Do 5dσ and 6hσ cross in FHe¹⁰⁺?

An electron in ℝ³ has H = −½Δ − 9/r_A − 2/r_B in atomic units, with A and B fixed R apart. In ξ = (r_A+r_B)/R and η = (r_B−r_A)/R, the level 5dσ has axial angular momentum m = 0, 2 nodes in ξ and 2 nodes in η, and 6hσ has m = 0, no node in ξ and 5 nodes in η (the names are those of the united atom). Are their energies E(R) ever equal?

Bounds are rounded outwards (lower ones down, upper ones up). The column "apart by at least" and the percentage come from the printed bounds.

5dσ starts from charge 11's 5d as −121/50 − 0.3319R². 3sσ, 4pσ and 5dσ never cross, so at large R they end at −9/2 (n = 3 on A), −81/32 (n = 4 on A) and −81/50 (n = 5 on A), 5dσ with parabolic numbers n₁ = 2, n₂ = 2. There it is about −81/50 − 2/R.
6hσ starts from charge 11's 6h as −121/72 − 0.01567R². The levels 1sσ, 2pσ, … differ only in η nodes and never cross. At large R the first 5 go to A's n = 1 to 4 and B's n = 1, so 6hσ ends at −81/50 on A, with n = 5 and parabolic numbers n₁ = 0, n₂ = 4. There it is about −81/50 − 2/R − 20/(3R²).
These series put 5dσ lower at small R and 6hσ lower at large R.

With E = −2p²/R², 2r_Ar_B(H−E) is the sum of X = −∂(ξ²−1)∂ + p²(ξ²−1) − 11Rξ on ξ > 1 and Y = −∂(1−η²)∂ + p²(1−η²) − 7Rη on |η| < 1. 5dσ pairs X's third eigenvalue α with Y's third β, and 6hσ the lowest with the sixth. As α + β grows with p and vanishes at the level, a level is above a trial energy exactly when its α + β > 0 there. On Laguerre and Legendre series, X and Y are diagonal plus a sum of squares. Dropping the squares beyond a cut gives exact floors under α and β, and zeroing the coefficients beyond it gives ceilings.
At R = 3 and p = 3, 5dσ has α ≤ −16 and β ≤ 14, so α + β ≤ −2; 6hσ has α ≥ −35.2 and β ≥ 36.2, so α + β ≥ 1. So 5dσ < −2(3/3)² < 6hσ.
At R = 5 and p = 5.2, 5dσ has α ≥ −17 and β ≥ 21, so α + β ≥ 4; 6hσ has α ≤ −50 and β ≤ 49, so α + β ≤ −1. So 6hσ < −2(5.2/5)² < 5dσ.
Hence they cross between 3 and 5. At 5, cuts at N Laguerre and L Legendre terms give:
N | L | 6hσ | 5dσ | apart by at least | time
4 | 7 | [−3.86, −1.85] | [−2.13, −1.89] | overlap | 6 ms
4 | 9 | [−2.49, −2.23] | [−2.03, −1.97] | 0.2 | 6 ms
4 | 11 | [−2.353, −2.316] | [−1.990, −1.979] | 0.326 | 7 ms
5 | 13 | [−2.323, −2.321] | [−1.983, −1.982] | 0.338 | 7 ms

Bisecting [3, 5], with cuts that enclose each level to 1/30 of their difference before rounding:
R | 5dσ | 6hσ | lower | N, L (each the larger of the two levels')
4 | [−2.06, −2.05] | [−2.17, −2.16] | 6hσ | 5, 12
3.5 | [−2.106, −2.105] | [−2.029, −2.026] | 5dσ | 5, 11
3.8 | [−2.076, −2.074] | [−2.112, −2.111] | 6hσ | 5, 12
3.6 | [−2.096, −2.094] | [−2.056, −2.054] | 5dσ | 5, 12
3.7 | [−2.0846, −2.0845] | [−2.0836, −2.0835] | 5dσ | 5, 13
3.75 | [−2.080, −2.079] | [−2.098, −2.097] | 6hσ | 5, 12
3.72 | [−2.0827, −2.0825] | [−2.0893, −2.0891] | 6hσ | 5, 13
3.71 | [−2.0837, −2.0835] | [−2.0864, −2.0863] | 6hσ | 5, 13
A crossing lies in [3.7, 3.71], a range of 0.27%. The product RE falls as R grows, by the virial theorem, so the energy there is between 3.71×(−2.0836)/3.7 ≥ −2.090 and 3.7×(−2.0845)/3.71 ≤ −2.078, using long cuts for 5dσ's floor at 3.71 and its ceiling at 3.7.

There, uncertified, 5dσ has kinetic energy 1.72, ⟨ξ⟩ = 1.70 and ⟨η⟩ = 0.34 in its eigenfunctions of X and Y, and 6hσ has 3.14, 1.34 and −0.20, so the slopes differ by 1.42/3.70 ≈ 0.38. Both have m = 0, yet the non-crossing rule fails, because α is a further conserved quantity: about −16.4 for 5dσ and −39.8 for 6hσ.

Since RE falls, on a stretch [x, y] the difference 5dσ − 6hσ is at least (y × 5dσ's floor at y − x × 6hσ's ceiling at x)/y:
on [9.37, 10], (9.37×1.96 − 10×1.82)/10 ≥ 0.0165;
on [8.63, 9.37], (8.63×2.01 − 9.37×1.83)/9.37 ≥ 0.0212;
on [7.7, 8.63], (7.7×2.1 − 8.63×1.85)/8.63 ≥ 0.0236;
on [6.5, 7.7], (6.5×2.25 − 7.7×1.87)/7.7 ≥ 0.0293;
on [5.4, 6.5], (5.4×2.32 − 6.5×1.91)/6.5 ≥ 0.0173;
on [5, 5.4], (5×2.32 − 5.4×1.96)/5.4 ≥ 0.188.
That excludes a crossing from 5 to 10.